Random springs in a harmonic ruby lattice: the zero-point energy

Atoms of mass 1 on the infinite ruby lattice (the 3.4.6.4 tiling) have one displacement x each. A site has 2 hexagon bonds and 2 triangle bonds. A bond costs ½K(x_i − x_j)², with K = 2 (hexagon) and 1 (triangle). Independently, with probability 1/4, each triangle bond has its stiffness multiplied by 1/9.
Bound the quantum ground-state energy per atom, e, with ħ = 1.

Bounds and ranges, including those in percent, are rounded outwards (lower ends down, upper ends up). Gaps and other percentages come from the printed bounds.

Let ξ = 1 or 1/9 be the factor on a triangle bond's stiffness, so that ξ_k = ⟨ξᵏ⟩ = 7/9, 61/81, 547/729, 4921/6561. With D the force-constant matrix in mass-weighted coordinates, e = ½ tr √D per atom. This is 1.16758 to 1.16762 if every ξ = 1, and 0.94045 to 0.94049 if every ξ = 1/9. It is jointly concave in the ξ's and, as a trace norm, jointly convex in their square roots. By Jensen's inequality, the uniform crystal with ξ = 7/9 gives e ≤ 1.1200, and that with ξ = 25/36 = ⟨√ξ⟩² gives e ≥ 1.1010. Raising one ξ lowers D^(−1/2), and with it the slope of e in any other, so e is also concave in the probability. Two pure domains thus give e ≥ 3/4 × 1.16758 + 1/4 × 0.94045 ≥ 1.1107.

At most μ₀ = 1 mode per atom can have ω > 0. The moments μ_k = tr Dᵏ per atom are sums over closed walks on the springs. Staying on one has the weight K(1/m_i + 1/m_j), and stepping to another at the same atom ±K/m. Using one triangle bond j times brings a factor ξ_j:
μ₁ = 4 + 2ξ₁ = 50/9
μ₂ = 24 + 16ξ₁ + 4ξ₂ + 2ξ₁² = 122/3
μ₃ = 160 + 144ξ₁ + 48ξ₂ + 24ξ₁² + 8ξ₃ + 12ξ₁ξ₂ − 2ξ₁³ = 81346/243
μ₄ = 1120 + 1280ξ₁ + 512ξ₂ + 336ξ₁² + 128ξ₃ + 192ξ₁ξ₂ − 32ξ₁³ + 16ξ₄ + 32ξ₁ξ₃ + 18ξ₂² − 12ξ₁²ξ₂ = 6415042/2187

Now 2e sums ω over the modes, and μ_k sums ω²ᵏ. By Hölder's inequality, e ≤ ½√(μ₀μ₁) ≤ 1.1786 and e ≥ ½√(μ₁³/μ₂) ≥ 1.0266. Polynomials that are nonnegative for ω ≥ 0 and have no odd power beyond ω, summed over the modes, do better:
(ω − 1.5)²(ω − 3)²(ω² + 9ω + 24.75) = ω⁶ − 27ω⁴ + 379.6875ω² − 820.125ω + 501.1875 ≥ 0, so 1640.25e ≤ 501.1875μ₀ + 379.6875μ₁ − 27μ₂ + μ₃, or e ≤ 1.1263.
ω(ω − 2)²(ω − 3)²(31ω³ + 310ω² + 1111ω + 1500) = 31ω⁸ − 842ω⁶ + 8623ω⁴ − 50004ω² + 54000ω ≥ 0, so 108000e ≥ 50004μ₁ − 8623μ₂ + 842μ₃ − 31μ₄, or e ≥ 1.0932.

Such polynomials with n double roots need the moments up to μ_2n, and the best roots are Gauss nodes. The moments are exact, from an expansion in the fluctuations of ξ with the listed number of terms.
n | μ_2n/μ_(2n−1) | terms | e ≥ | e ≤ | gap/upper bound | seconds from n − 1 to n
2 | 8.76 | 40 | 1.0934 | 1.1261 | 2.9% | 0.003
3 | 9.35 | 166 | 1.1068 | 1.1197 | 1.2% | 0.004
4 | 9.68 | 626 | 1.1116 | 1.1176 | 0.54% | 0.007
5 | 9.90 | 2307 | 1.1135 | 1.1169 | 0.30% | 0.01
6 | 10.0 | 8233 | 1.11448 | 1.11651 | 0.18% | 0.05
8 | 10.2 | 101699 | 1.11532 | 1.11623 | 0.082% | 0.8
10 | 10.3 | 1214349 | 1.11564 | 1.11614 | 0.045% | 11
In all, 1.11564 ≤ e ≤ 1.11614.

The random mixture lies 0.43% to 0.49% above two pure domains. At other probabilities, with n = 9:
probability | μ₁ | μ₂ | e ≥ | e ≤ | excess over domains
0.1 | 262/45 | 29594/675 | 1.14681 | 1.14743 | 0.16% to 0.23%
0.5 | 46/9 | 2878/81 | 1.06096 | 1.06177 | 0.65% to 0.74%
0.75 | 14/3 | 826/27 | 1.00273 | 1.00375 | 0.5% to 0.7%
0.9 | 4.4 | 6238/225 | 0.96559 | 0.96665 | 0.2% to 0.4%